CO¹³⁺ at a bond length of 3, 5fδ state: a lower bound for an excited state, by cutting at its nodes

An electron moves around two fixed nuclei on the z axis: A, of charge 8, at z = −1.5, and B, of charge 6, at z = 1.5. Its distances are a from A and b from B. In atomic units, without the constant Coulomb energy between A and B,
  H = −∇²/2 + V, with V = −8/a − 6/b.
Use the prolate spheroidal coordinates λ = (a + b)/3 and μ = (a − b)/3, and let p = λ² − μ², so that λ ≥ 1, −1 ≤ μ ≤ 1 and V = 4μ/(3p) − 28λ/(3p). The eigenfunctions with angular momentum 2 about the axis can be taken to be (x + iy)² times a function of λ times a function of μ. E is the energy of the one with one node in λ and one node in μ, named here by its united-atom limit. Numerically, E ≈ −3.10462 (computed). The task is to prove E ≥ −3.11 without a basis set.

With the factor (x + iy)² taken out, 4.5p(H + 3.11) acts as the sum of
  L = −(λ² − 1)∂²/∂λ² − 6λ∂/∂λ + 13.995λ² − 42λ and
  M = −(1 − μ²)∂²/∂μ² + 6μ∂/∂μ + 6μ − 13.995μ².
Let F be L's eigenvalue with one node, and G be M's with one node. If −3.11 is replaced by a higher energy, F + G falls, because p > 0, and it vanishes at E. So the claim is that F + G ≥ 0. Numerically F ≈ −1.6724 and G ≈ 1.7493, so the two lower bounds can afford to lose 0.0769 between them.

To bound an eigenvalue with n nodes, cut the range at any n points. Vanishing there is n conditions, so by the min–max principle the eigenvalue is at least the lowest of the pieces' own lowest eigenvalues, for functions that vanish at the cuts. Nothing is lost if the cuts are at the true nodes. By Barta's inequality, a piece's lowest eigenvalue is at least the infimum of w = Lφ/φ, or Mφ/φ, for any smooth φ that is positive inside it. Take φ to be exp(−S) times a factor that vanishes at the cuts, with separate coefficients in S on each piece. Each round works on one variable, and first tries moving its cuts, if any are free to move. If there are none, or that wins back too little of the loss, it adds a term instead. The terms to try are drawn at random from a short list. They are judged by the total over the pieces, since moving the cuts can share out a gain. Optimized values are only computed. The losses come from the printed numbers, as does the final percentage, which is rounded up.

A hydrogen-like 5f orbital with this energy has its radial node at r ≈ 1.60. At that distance from the axis in the midplane, λ = √(1 + 4r²/9), so first cut at λ = 1.5.
On 1 ≤ λ ≤ 1.5, with φ = (1.5 − λ) exp(−αλ),
  w = −α²(λ² − 1) + (6α − 42)λ + 13.995λ² − 2α(λ² − 1)/(1.5 − λ) + 6λ/(1.5 − λ).
The best choice is α ≈ 3.36, for which inf w ≈ 3.1.
On λ ≥ 1.5, with φ = (λ − 1.5) exp(−αλ),
  w = −α²(λ² − 1) + (6α − 42)λ + 13.995λ² + 2α(λ² − 1)/(λ − 1.5) − 6λ/(λ − 1.5).
The best choice is α ≈ 3.60, for which inf w ≈ −24.3.

First cut μ at the node of the united atom's spherical harmonic, μ = 0.
On −1 ≤ μ ≤ 0, with φ = −μ exp(−αμ),
  w = 2α(1 − μ²)/μ + 6 − α²(1 − μ²) + (6 − 6α)μ − 13.995μ².
The best choice is α ≈ 0.000, for which inf w ≈ −14.0.
On 0 ≤ μ ≤ 1, with φ = μ exp(−αμ),
  w = 2α(1 − μ²)/μ + 6 − α²(1 − μ²) + (6 − 6α)μ − 13.995μ².
The best choice is α ≈ 0.000, for which inf w ≈ −2.0.

Round 1. The bounds lose 23 on F and 16 on G, so work on F. The lowest piece is λ ≥ 1.5. A piece's level rises as it shrinks, so adjust the cut numerically, towards equal bounds. Rounded, the new cut is at λ = 1.62, and inf w on the pieces is −2.24 and −2.23.

Round 2. The bounds lose 0.57 on F and 16 on G, so work on G. The lowest piece is −1 ≤ μ ≤ 0. A piece's level rises as it shrinks, so adjust the cut numerically, towards equal bounds. Rounded, the new cut is at μ = −0.24, and inf w on the pieces is −7.5 and −7.7.

Round 3. The bounds lose 0.57 on F and 9.4 on G, so work on G. An attempt to move the cut gains little. The piece whose bound is furthest below its own computed level is −0.24 ≤ μ ≤ 1, where the best S is about 0.77μ, for which w is 5.6, 5.7, 3.6, −0.9 and −5.2 at μ = −0.2, 0.1, 0.4, 0.7 and 0.9. Try another term in S:
  term | inf w on each piece
  μ⁴ | −1.69, 0.42
  ln(2 − μ) | −0.80, 2.17
  μ⁶ | −2.39, −0.98
  ln(2 + μ) | −1.23, 2.28
  μ³ | −1.31, 0.87
Keep ln(2 − μ), which has the highest total, so that S = αμ + β ln(2 − μ).

Round 4. The bounds lose 0.57 on F and 2.5 on G, so work on G. The lowest piece is −1 ≤ μ ≤ −0.24. A piece's level rises as it shrinks, so adjust the cut numerically, towards equal bounds. Rounded, the new cut is at μ = −0.36, and inf w on the pieces is 1.29 and 1.23.

Round 5. The bounds lose 0.57 on F and 0.52 on G, so work on F. An attempt to move the cut gains little. The piece whose bound is furthest below its own computed level is λ ≥ 1.62, where the best S is about 3.17λ, for which w is 4.67, −1.65, −1.31, 17.71 and 120.25 at λ = 1.7, 2, 2.7, 4.4 and 7.7. Try another term in S:
  term | inf w on each piece
  1/λ | −2.01, −1.56
  ln(1 + λ) | −1.97, −1.51
  ln(λ) | −1.98, −1.40
Keep ln(λ), which has the highest total, so that S = αλ + β ln(λ).

Round 6. The bounds lose 0.31 on F and 0.52 on G, so work on G. An attempt to move the cut gains little. The piece whose bound is furthest below its own computed level is −0.36 ≤ μ ≤ 1, where the best S is about 3.699μ + 5.8 ln(2 − μ), for which w is 2.51, 2.35, 1.64, 1.30 and 4.99 at μ = −0.3, 0, 0.3, 0.6 and 0.9. Try another term in S:
  term | inf w on each piece
  μ³ | 1.29, 1.68
  ln(2 + μ) | 1.29, 1.76
  μ⁶ | 1.29, 1.49
  1/(2 − μ) | 1.29, 1.74
  μ⁴ | 1.29, 1.76
Keep ln(2 + μ), whose unrounded total is as high as any, so that S = αμ + β ln(2 − μ) + γ ln(2 + μ).

Round 7. The bounds lose 0.31 on F and 0.46 on G, so work on G. The lowest piece is −1 ≤ μ ≤ −0.36. A piece's level rises as it shrinks, so adjust the cut numerically, towards equal bounds. Rounded, the new cut is at μ = −0.377, and inf w on the pieces is 1.676 and 1.662.

Round 8. The bounds lose 0.31 on F and 0.087 on G, so work on F. The lowest piece is 1 ≤ λ ≤ 1.62. A piece's level rises as it shrinks, so adjust the cut numerically, towards equal bounds. Rounded, the new cut is at λ = 1.6128, and inf w on the pieces is −1.719 and −1.720.

Round 9. The bounds lose 0.048 on F and 0.087 on G, so work on G. An attempt to move the cut gains little. The piece whose bound is furthest below its own computed level is −0.377 ≤ μ ≤ 1, where the best S is about −1.125μ + 1.95 ln(2 − μ) + 5.8 ln(2 + μ), for which w is 6.119, 1.667, 1.753, 1.665 and 2.283 at μ = −0.3, 0, 0.3, 0.6 and 0.9. Try another term in S:
  term | inf w on each piece
  μ² | 1.676, 1.759
  1/(2 − μ) | 1.676, 1.725
  1/(2 + μ) | 1.676, 1.742
Keep μ², which has the highest total, so that S = αμ + β ln(2 − μ) + γ ln(2 + μ) + δμ².

Round 10. The bounds lose 0.048 on F and 0.073 on G, so work on G. The lowest piece is −1 ≤ μ ≤ −0.377. A piece's level rises as it shrinks, so adjust the cut numerically, towards equal bounds. Rounded, the new cut is at μ = −0.3798, and inf w on the pieces is 1.7423 and 1.7424.

The bounds are now about −1.7205 and 1.7423, whose sum is safely positive. So it is enough to prove F ≥ −1.73 and G ≥ 1.73. On each piece, try subsets of the terms, and keep the fewest that leave room for rounding. Round their coefficients one at a time, optimizing the rest again. With these rounded coefficients, each piece's inequality is one for a polynomial on an interval, and is proved by Bernstein subdivision:
  1 ≤ λ ≤ 1.6128: φ = (1.6128 − λ) exp(−S) with S = 3.42λ − 0.67 ln(λ) gives w ≥ −1.73
  λ ≥ 1.6128: φ = (λ − 1.6128) exp(−S) with S = 3.58λ − 0.9 ln(λ) gives w ≥ −1.73
  −1 ≤ μ ≤ −0.3798: φ = (−0.3798 − μ) exp(−S) with S = 4.648μ + 7.9 ln(2 − μ) gives w ≥ 1.73
  −0.3798 ≤ μ ≤ 1: φ = (0.3798 + μ) exp(−S) with S = 1.813μ − 1.19 ln(2 − μ) − 3.3 ln(2 + μ) − 1.4μ² gives w ≥ 1.73
Hence F + G ≥ 0, and E ≥ −3.11, which is within 0.18% of the computed E.